Ground-state bootstrap of a Kerr oscillator with three- and four-photon driving

A bosonic mode a has, with no cut-off on the number of quanta,
  H = a†²a² − a†a − 0.25(a†³ + a³) − 0.25(a†⁴ + a⁴).
Bound its lowest eigenvalue E₀ on both sides.

Bounds, including derived ones, are rounded outwards (lower ones down, upper ones up). Widths and growth factors come from the printed numbers, and keep two significant digits.

Means are taken in a ground state, averaged over complex conjugation, so they are real. The equation of motion is
  [a, H] = −a†³ + 2a†a² − 0.75a†² − a
For y(m, n) = ⟨a†ᵐaⁿ⟩, stationarity is the recursion
  n y(m + 3, n − 1) + 2(m − n) y(m + 1, n + 1) − m y(m − 1, n + 3) + 0.75n y(m + 2, n − 1) − 0.75m y(m − 1, n + 2) + 1.5n(n − 1) y(m + 2, n − 2) + (m − n)(m + n − 2) y(m, n) − 1.5m(m − 1) y(m − 2, n + 2) + 0.75n(n − 1) y(m + 1, n − 2) − 0.75m(m − 1) y(m − 2, n + 1) + n(n − 2)(n − 1) y(m + 1, n − 3) − m(m − 2)(m − 1) y(m − 3, n + 1) + 0.25n(n − 2)(n − 1) y(m, n − 3) − 0.25m(m − 2)(m − 1) y(m − 3, n) + 0.25n(n − 3)(n − 2)(n − 1) y(m, n − 4) − 0.25m(m − 3)(m − 2)(m − 1) y(m − 4, n) = 0
Some of its first cases, as ⟨[O, H]⟩ = 0, are
  O = a: −⟨a³⟩ + 2⟨a†a²⟩ − 0.75⟨a²⟩ − ⟨a⟩ = 0
  O = a²: 2⟨a†a³⟩ − 1.5⟨a†a²⟩ − 3⟨a²⟩ − 1.5⟨a⟩ = 0
  O = a†a²: ⟨a⁵⟩ − 2⟨a†a⁴⟩ + 2⟨a†²a³⟩ + 0.75⟨a⁴⟩ − 1.5⟨a†a³⟩ − 3⟨a³⟩ + ⟨a†a²⟩ − 1.5⟨a²⟩ = 0
  O = a³: 6⟨a†a⁴⟩ − 3⟨a†²a³⟩ − 2.25⟨a†²a²⟩ + 3⟨a³⟩ − 9⟨a†a²⟩ − 4.5⟨a†a⟩ − 6⟨a⟩ − 1.5 = 0
No operator lowers the ground energy, so ⟨O†[H, O]⟩ ≥ 0:
  O = a: ⟨a⁴⟩ − 2⟨a†²a²⟩ + 0.75⟨a³⟩ + ⟨a†a⟩ ≥ 0
  O = a†: −⟨a⁴⟩ + 2⟨a†²a²⟩ − 0.75⟨a³⟩ + 3⟨a†a⟩ − 1 ≥ 0
  O = a†a: 4⟨a⁴⟩ + 2.25⟨a³⟩ ≥ 0
  O = a²: 2⟨a†a⁵⟩ − 4⟨a†³a³⟩ + 1.5⟨a†a⁴⟩ + 3⟨a⁴⟩ + 1.5⟨a³⟩ ≥ 0
  O = a†²: −2⟨a†a⁵⟩ + 4⟨a†³a³⟩ − 1.5⟨a†a⁴⟩ − 7⟨a⁴⟩ + 24⟨a†²a²⟩ − 4.5⟨a³⟩ + 24⟨a†a⟩ ≥ 0

For a short certificate, H equals −3.8 + v†Gv, where the positive pivots of G's Gaussian elimination show that it is a sum of squares:
  v = (a², a†a, a†², a, a†, 1), G = [0.5746, 0.08991, −0.25, −0.1471, −0.2975, −0.122; 0.08991, 0.3071, −0.08991, 0.06642, −0.04822, −1.004; −0.25, −0.08991, 0.1183, 0.0475, 0.1289, 0.225; −0.1471, 0.06642, 0.0475, 0.0699, 0.07682, −0.2746; −0.2975, −0.04822, 0.1289, 0.07682, 0.1578, 0.06502; −0.122, −1.004, 0.225, −0.2746, 0.06502, 3.4056], pivots ≈ 0.57, 0.29, 7.2×10⁻⁴, 0.0036, 0.0028, 0.062
So E₀ ≥ −3.8.

By themselves, squares O†O with O above degree 2 add nothing, since their leading terms can't cancel. They count in the rows that impose both ⟨O†O⟩ ≥ 0 and ⟨O†[H, O]⟩ ≥ 0. The table has the least and greatest ⟨H⟩ that the constraints allow, for all O up to a degree, from exactly checked semidefinite duals. The width between them is relative to 1.07, the best upper bound's gain over the best coherent state, whose energy is about −1.417.

constraints | free moments | lower | upper | width | seconds
squares only | 8 | −3.711 | none | — | 0.02
both, degree 2 | 9 | −3.711 | −0.126 | 3.4 | 0.03
both, degree 3 | 12 | −2.766 | −0.508 | 2.1 | 0.06
both, degree 4 | 15 | −2.490248 | −1.260 | 1.1 | 0.1
both, degree 5 | 18 | −2.49018828 | −2.48985 | 3.2×10⁻⁴ | 0.2
both, degree 6 | 21 | −2.49018826 | −2.49018825 | 9.3×10⁻⁹ | 0.4

A trial state with 70 oscillator states gives E₀ ≤ −2.49018825. With constraints left out at degree 5, and a looser tolerance that alone can cost up to 2×10⁻⁸, each bound's distance from the opposite end of the best interval, [−2.49018826, −2.49018825], grows by the factor in brackets:

restriction | lower | upper
O above degree 2 only annihilates | −3.548 (×3.5×10⁷) | −0.219 (×6700)
O above degree 2 has at most one creation operator | −3.093 (×2.0×10⁷) | −0.223 (×6700)
⟨O†[H, O]⟩ ≥ 0 only to degree 4, stationarity kept | −2.49018829 (×1.3) | −2.48947 (×2.1)
⟨O†O⟩ only to degree 4 | −2.4901953 (×240) | −2.377 (×330)

With ⟨H⟩ at most the trial state's energy, the constraints bound other means, beside uncertified values.

mean of | certified at degree 5 | an optimum with squares only
a†a | [2.23637, 2.23638] | 3.21
a†²a² | [6.30872, 6.30873] | 7.65
a† + a | [2.67478, 2.67479] | 1.77
a†² + a² | [3.92867, 3.92868] | 1.39

The best coherent state, rounded to a = 1.4, gives E₀ ≤ −1.411. The ratio ⟨a†²a²⟩/⟨a†a⟩² is in [1.2613, 1.2615], so the quanta are bunched.